Proving Temple's hypothesis for ¹A₁′, ³E′ and ¹E′ in He₃⁴⁺ (equilateral triangle, R = 0.8 bohr)

Two electrons move in the continuum around fixed nuclei: He(1), He(2) and He(3) form an equilateral triangle of side R, where R = 0.8. In atomic units Ĥ = h₁ + h₂ + 1/r₁₂, with h = −∇²/2 − 2/r_He(1) − 2/r_He(2) − 2/r_He(3). Energies omit the nuclear repulsion, 3·4/0.8 = 15. The point group is D3h, with He(1) at (0.46, 0, 0), He(2) at (−0.23, 0.40, 0) and He(3) at (−0.23, −0.40, 0). In each of the sectors ¹A₁′ (totally symmetric), ³E′ (transforming like x) and ¹E′, the levels are E₀ ≤ E₁ ≤ …, with each multiplet counted once. How much repulsion must a bound on E₁ keep for Temple's inequality to bound E₀?

Bounds are rounded outwards (lower ones and ρ down, upper ones up). Gaps and widths come from the printed numbers, and the gaps are rounded up.

For a normalized ψ of K symmetrized correlated Gaussians, λ = ⟨Ĥ⟩ is an upper bound and r = (Ĥ − λ)ψ is the residual. If λ < ρ ≤ E₁, then (Ĥ − E₀)(Ĥ − ρ) ≥ 0, which gives Temple's E₀ ≥ λ − ‖r‖²/(ρ − λ). Even with half its kinetic energy, h is certified to stay above −10.3. So with T the electrons' kinetic energy and any s > 0, Ĥ + c ≥ (T + s)/2 for c = 20.6 + s/2. Dividing the product by Ĥ + c discounts the residual's short wavelengths, and gives the weighted bound E₀ ≥ λ − μ(ρ + c)/(ρ − λ) for a certified μ ≥ 2⟨r|(T + s)⁻¹|r⟩. Both norms are rounded up far enough to cover the rounding of λ.

The states of h below −0.84 are counted by the eigenvalues above 1 of its Birman–Schwinger kernel. Expanding that in 1950 Sturmians, with a bound on the rest, shows that eigenvalue number 31 is at most 0.946, so there are only 30: 7×a₁′ + 6×e′ + 4×a₂″ + 3×e″ + a₂′. Gaussian orbitals |i⟩ approximate those, and 2×e′ + e″ + 2×a₁′ + a₂″ more, marked °, allow for correlation. Bounds on their residuals prove h ≥ Σ eᵢ|i⟩⟨i| − 0.84(1 − P), where P projects on all 39. These are the main ones used below, with their radius about the centre of charge and their e:

orbital | √⟨r²⟩ | e
1a₁′ | 0.631 | −7.862
1e′ | 0.939 | −4.576
2a₁′ | 1.68 | −2.869
2e′ | 1.8 | −2.134
3e′ | 2.3 | −1.938
3a₁′ | 2.0 | −1.927
4a₁′ | 3.3 | −1.469
4e′ | 3.6 | −1.179
7a₁′ | 5.4 | −0.890
7e′° | 1.9 | −0.391
8e′° | 1.9 | −0.128
9a₁′° | 2.3 | 0.076

Without repulsion a configuration has its bare energy, the sum of its e. A state with an electron outside P is only known to lie above −7.862 − 0.84 = −8.702, a ceiling on every bound from these orbitals. Bazley's projection restores part of the repulsion: by Cauchy–Schwarz, 1/r₁₂ is at least the operator that is (Q r₁₂ Q)⁻¹ on a set Q of configurations and 0 elsewhere, so that replacement lowers every level. A bound is set either by an eigenvalue of the matrix inside Q or by something left outside. Q starts from the lowest two configurations. Each later step adds the lowest one outside if that holds the bound down, and otherwise the one that gains most at that step. The first few give a certificate: with their bare energies D on a diagonal and a rounded matrix M ≥ Q r₁₂ Q, completing squares in D + M⁻¹ − x leaves as many negative ones as there are eigenvalues below x. That is done with the exact M⁻¹ and shown rounded, without terms under 0.0005, and rounding M and x can leave it a little below the table's row for the same configurations. The conclusions use each table's last row, and not these short certificates. Each table also shows how far below λ the two bounds on E₀ fall with that ρ, rounded up.

¹A₁′ has 9·10/2 (a₁′⊗a₁′) + 8·9/2 (e′⊗e′) + 5·6/2 (a₂″⊗a₂″) + 4·5/2 (e″⊗e″) + 1·2/2 (a₂′⊗a₂′) = 107 configurations. With K = 128 (43 s), λ = −14.22013253, ‖r‖² = 0.116, s = 5, c = 23.1 and μ = 1.02×10⁻⁶.

added to Q | its bare energy | ρ set by | ρ | ρ − λ | Temple gap | weighted gap
nothing |  | 1a₁′ 2a₁′ | −10.731 | 3.48913253 | 0.0333 | 0.00000362
(1a₁′)² | −7.862 − 7.862 = −15.724 | 1a₁′ 2a₁′ | −10.731 | 3.48913253 | 0.0333 | 0.00000362
1a₁′ 2a₁′ | −7.862 − 2.869 = −10.731 | Q's matrix | −10.098 | 4.12213253 | 0.0282 | 0.00000322
1a₁′ 4a₁′ | −7.862 − 1.469 = −9.331 | Q's matrix | −10.078 | 4.14213253 | 0.0281 | 0.00000321
1a₁′ 9a₁′° | −7.862 + 0.076 = −7.786 | Q's matrix | −10.055 | 4.16513253 | 0.0279 | 0.00000320
1a₁′ 7a₁′ | −7.862 − 0.890 = −8.752 | Q's matrix | −10.037 | 4.18313253 | 0.0278 | 0.00000319
1e′ 3e′ | −4.576 − 1.938 = −6.514 | Q's matrix | −10.032 | 4.18813253 | 0.0277 | 0.00000319
all 107 |  | Q's matrix | −9.993 | 4.22713253 | 0.0275 | 0.00000317

Dropping the repulsion already gives ρ > λ. For the first three, with x = −10.079:

rows of M | rows of M⁻¹, to four decimals | diagonal of D + M⁻¹ − x
0.816  −0.212  −0.085 | 1.2787  0.1806  0.0607 | −4.3663
−0.212  1.651  −0.445 | 0.1806  0.6555  0.0987 | 0.0035
−0.085  −0.445  3.112 | 0.0607  0.0987  0.3371 | 1.0851

The quadratic form is about −4.366(v₁ − 0.041v₂ − 0.014v₃)² + 1.086(v₃ + 0.093v₂)² + 0.0015v₂². Outside Q nothing is below 1a₁′ 3a₁′ at −9.789, so E₁ ≥ −10.079, against the table's −10.078.

³E′ has 9·8 (a₁′⊗e′) + 8·7/2 (e′⊗e′) + 8·1 (e′⊗a₂′) + 5·4 (a₂″⊗e″) + 4·3/2 (e″⊗e″) = 134 configurations. With K = 128 (40 s), λ = −11.481469, ‖r‖² = 0.188, s = 5, c = 23.1 and μ = 1.65×10⁻⁵.

added to Q | its bare energy | ρ set by | ρ | ρ − λ | Temple gap | weighted gap
nothing |  | 1a₁′ 2e′ | −9.996 | 1.485469 | 0.127 | 0.000146
1a₁′ 1e′ | −7.862 − 4.576 = −12.438 | 1a₁′ 2e′ | −9.996 | 1.485469 | 0.127 | 0.000146
1a₁′ 2e′ | −7.862 − 2.134 = −9.996 | 1a₁′ 3e′ | −9.800 | 1.681469 | 0.112 | 0.000131
1a₁′ 3e′ | −7.862 − 1.938 = −9.800 | Q's matrix | −9.444 | 2.037469 | 0.0923 | 0.000111
1a₁′ 4e′ | −7.862 − 1.179 = −9.041 | Q's matrix | −9.431 | 2.050469 | 0.0917 | 0.000110
1a₁′ 7e′° | −7.862 − 0.391 = −8.253 | Q's matrix | −9.421 | 2.060469 | 0.0913 | 0.000110
1a₁′ 8e′° | −7.862 − 0.128 = −7.990 | Q's matrix | −9.414 | 2.067469 | 0.0910 | 0.000110
all 134 |  | Q's matrix | −9.399 | 2.082469 | 0.0903 | 0.000109

Dropping the repulsion already gives ρ > λ. For the first three, with x = −9.445:

rows of M | rows of M⁻¹, to four decimals | diagonal of D + M⁻¹ − x
1.179  −0.104  −0.190 | 0.8636  0.0440  0.0719 | −2.1294
−0.104  1.801  0.146 | 0.0440  0.5605  −0.0335 | 0.0095
−0.190  0.146  2.194 | 0.0719  −0.0335  0.4642 | 0.1092

The quadratic form is about −2.129(v₁ − 0.021v₂ − 0.034v₃)² + 0.112(v₃ − 0.287v₂)² + 0.0012v₂². Outside Q nothing is below 1a₁′ 4e′ at −9.041, so E₁ ≥ −9.445, against the table's −9.444.

¹E′ has 9·8 (a₁′⊗e′) + 8·9/2 (e′⊗e′) + 8·1 (e′⊗a₂′) + 5·4 (a₂″⊗e″) + 4·5/2 (e″⊗e″) = 146 configurations. With K = 128 (43 s), λ = −11.067419, ‖r‖² = 0.239, s = 5, c = 23.1 and μ = 2.55×10⁻⁵.

added to Q | its bare energy | ρ set by | ρ | ρ − λ | Temple gap | weighted gap
nothing |  | 1a₁′ 2e′ | −9.996 | 1.071419 | 0.224 | 0.000312
1a₁′ 1e′ | −7.862 − 4.576 = −12.438 | 1a₁′ 2e′ | −9.996 | 1.071419 | 0.224 | 0.000312
1a₁′ 2e′ | −7.862 − 2.134 = −9.996 | 1a₁′ 3e′ | −9.800 | 1.267419 | 0.189 | 0.000268
1a₁′ 3e′ | −7.862 − 1.938 = −9.800 | Q's matrix | −9.434 | 1.633419 | 0.147 | 0.000214
1a₁′ 4e′ | −7.862 − 1.179 = −9.041 | Q's matrix | −9.419 | 1.648419 | 0.145 | 0.000212
1a₁′ 7e′° | −7.862 − 0.391 = −8.253 | Q's matrix | −9.407 | 1.660419 | 0.144 | 0.000211
1a₁′ 8e′° | −7.862 − 0.128 = −7.990 | Q's matrix | −9.398 | 1.669419 | 0.144 | 0.000210
all 146 |  | Q's matrix | −9.381 | 1.686419 | 0.142 | 0.000208

Dropping the repulsion already gives ρ > λ. For the first three, with x = −9.435:

rows of M | rows of M⁻¹, to four decimals | diagonal of D + M⁻¹ − x
0.898  −0.119  −0.242 | 1.1558  0.0667  0.1238 | −1.8472
−0.119  1.790  0.146 | 0.0667  0.5656  −0.0305 | 0.0046
−0.242  0.146  2.181 | 0.1238  −0.0305  0.4743 | 0.1093

The quadratic form is about −1.847(v₁ − 0.036v₂ − 0.067v₃)² + 0.118(v₃ − 0.221v₂)² + 0.0012v₂². Outside Q nothing is below (1e′)² at −9.152, so E₁ ≥ −9.435, against the table's −9.434.

Below, E₀ is enclosed by λ and the smallest gap. Separate Ritz calculations bound E₁ from above. The width of E₀'s enclosure is given relative to the ionization energy (the ion's ground energy, from a separate trial function, less this level's upper bound: −7.861 + 14.220 = 6.359 for ¹A₁′, −7.861 + 11.481 = 3.620 for ³E′, −7.861 + 11.067 = 3.206 for ¹E′).

sector | leading configurations of E₀ → E₁ (uncertified) | E₀ | width | E₁ | E₁ − E₀
¹A₁′ | (1a₁′)² (98%) → 1a₁′ 2a₁′ (95%) | [−14.22013570, −14.22013253] | 0.000050% | [−9.993, −9.958] | [4.227, 4.263]
³E′ | 1a₁′ 1e′ (99%) → 1a₁′ 2e′ (86%) | [−11.481578, −11.481469] | 0.0030% | [−9.399, −9.383] | [2.082, 2.099]
¹E′ | 1a₁′ 1e′ (96%) → 1a₁′ 2e′ (91%) | [−11.067627, −11.067419] | 0.0065% | [−9.381, −9.349] | [1.686, 1.719]

The second Ritz value of ψ's Gaussians, −9.925 in ¹A₁′, −9.276 in ³E′ and −9.262 in ¹E′, is above E₁ and would be a false ρ. The lowest triplet is ³E′, as the same methods give ³A₂″ ≥ −10.551, ³A₁′ ≥ −10.080, ³E″ ≥ −9.247 and at least −8.702 in every other sector.